The hyperfine ground state of a donor with 49 nuclei

A spin 1/2, S₁, has H = Σ A S₁·I (model values, MHz) with 1 × ³¹P (I = 1/2, A = 20), 12 × ²⁹Si (I = 1/2, A = 10), 12 × ²⁹Si (I = 1/2, A = 6) and 24 × ²⁹Si (I = 1/2, A = 4). Bound the lowest energy E₀.

Bounds are rounded outwards (lower ones down, upper ones up), term by term in the sums for δ. Errors come from the printed bounds.

E₀ is at least the sum of the minima of H's parts, and for spins a ≤ b a dot product lies between −a(b+1) and ab. Nucleus by nucleus, E₀ ≥ −20×(1/2)×(1/2 + 1) − 12×10×(1/2)×(1/2 + 1) − 12×6×(1/2)×(1/2 + 1) − 24×4×(1/2)×(1/2 + 1) = −231.

Call the groups' total spins S₂ to S₅. A star of bonds has no sign problem, so by Perron–Frobenius the ground state has each at its largest size, K = 1/2 for S₂, 12×1/2 = 6 for S₃, 12×1/2 = 6 for S₄ and 24×1/2 = 12 for S₅. Lieb–Mattis gives its total spin, S = |1/2 + 6 + 6 + 12 − 1/2| = 24. The collinear state gives E₀ ≤ −(1/2)×(20×1/2 + 10×6 + 6×6 + 4×12) = −77, and group by group E₀ ≥ −20×(1/2)×(1/2 + 1) − 10×(1/2)×(6 + 1) − 6×(1/2)×(6 + 1) − 4×(1/2)×(12 + 1) = −97.

Slice the couplings into nested layers, each with one coupling to a sum of spins S(…):
  10 S₁·S₂ ≥ −10×(1/2)×(1/2 + 1) = −7.5
  4 S₁·S(2,3) ≥ −4×(1/2)×(13/2 + 1) = −15
  2 S₁·S(2,3,4) ≥ −2×(1/2)×(25/2 + 1) = −13.5
  4 S₁·S(2,3,4,5) ≥ −4×(1/2)×(49/2 + 1) = −51
So E₀ ≥ −87.

For spin 1/2 and A > 0 the ground state has every group up and the central spin down, mixed with single flip-flops. Its energy is −ΣAK/2 − δ, where the secular equation reads δ = Σ A²K/(2ΣAK + 2δ − A). Here 2ΣAK = 308 and A²K = 20²×1/2 = 200, 10²×6 = 600, 6²×6 = 216, 4²×12 = 192. The right side falls with δ, so upper and lower bounds alternate, starting from half the largest A:
  δ ≤ 10 gives δ ≥ 200/308 + 600/318 + 216/322 + 192/324 ≥ 0.649 + 1.886 + 0.67 + 0.592 = 3.797
  δ ≥ 3.797 gives δ ≤ 200/295.594 + 600/305.594 + 216/309.594 + 192/311.594 ≤ 0.677 + 1.964 + 0.698 + 0.617 = 3.956
  δ ≤ 3.956 gives δ ≥ 200/295.912 + 600/305.912 + 216/309.912 + 192/311.912 ≥ 0.6758 + 1.9613 + 0.6969 + 0.6155 = 3.9495
  δ ≥ 3.9495 gives δ ≤ 200/295.899 + 600/305.899 + 216/309.899 + 192/311.899 ≤ 0.676 + 1.9615 + 0.6971 + 0.6156 = 3.9502
So E₀ ≥ −(308/4 + 3.9502) = −80.9502, and E₀ ≤ −80.9495.

From above, couple spins of sizes a and b to c (a ⊗ b → c), step by step. In a coupled state Sᵢ acts as gᵢS(X) (projection theorem), with g = 1 at first. Joining X to Y adds the energy G times the product S(X)·S(Y), where G = Σ A gᵢgⱼ over the bonds between them:
  Align S(2,3,4,5) to 49/2: g = 1/49 for spin 1/2, 12/49 for spin 6 and 24/49 for spin 12.
  S₁ with S(2,3,4,5), 1/2 ⊗ 49/2 → 24: product (600 − 0.75 − 624.75)/2 = −12.75, G = 20×(1/49) + 10×(12/49) + 6×(12/49) + 4×(24/49) = 44/7, energy −561/7.
So E₀ ≤ −561/7, with S = 24.

Diagonalizing 5 states certifies −80.9500 ≤ E₀ ≤ −80.9499 MHz. Measured from the upper end, and relative to the 3.9499 that it gains below the collinear state, the errors are 3799% for nuclei, 406% for groups, 153% for layers, <0.01% for δ's lower bound on E₀ and 20% for the coupled state. At total Sᶻ = 24, ⟨Sᶻ⟩ ≈ −0.475 for S₁, 0.496 for S₂, 5.987 for S₃, 5.996 for S₄ and 11.996 for S₅.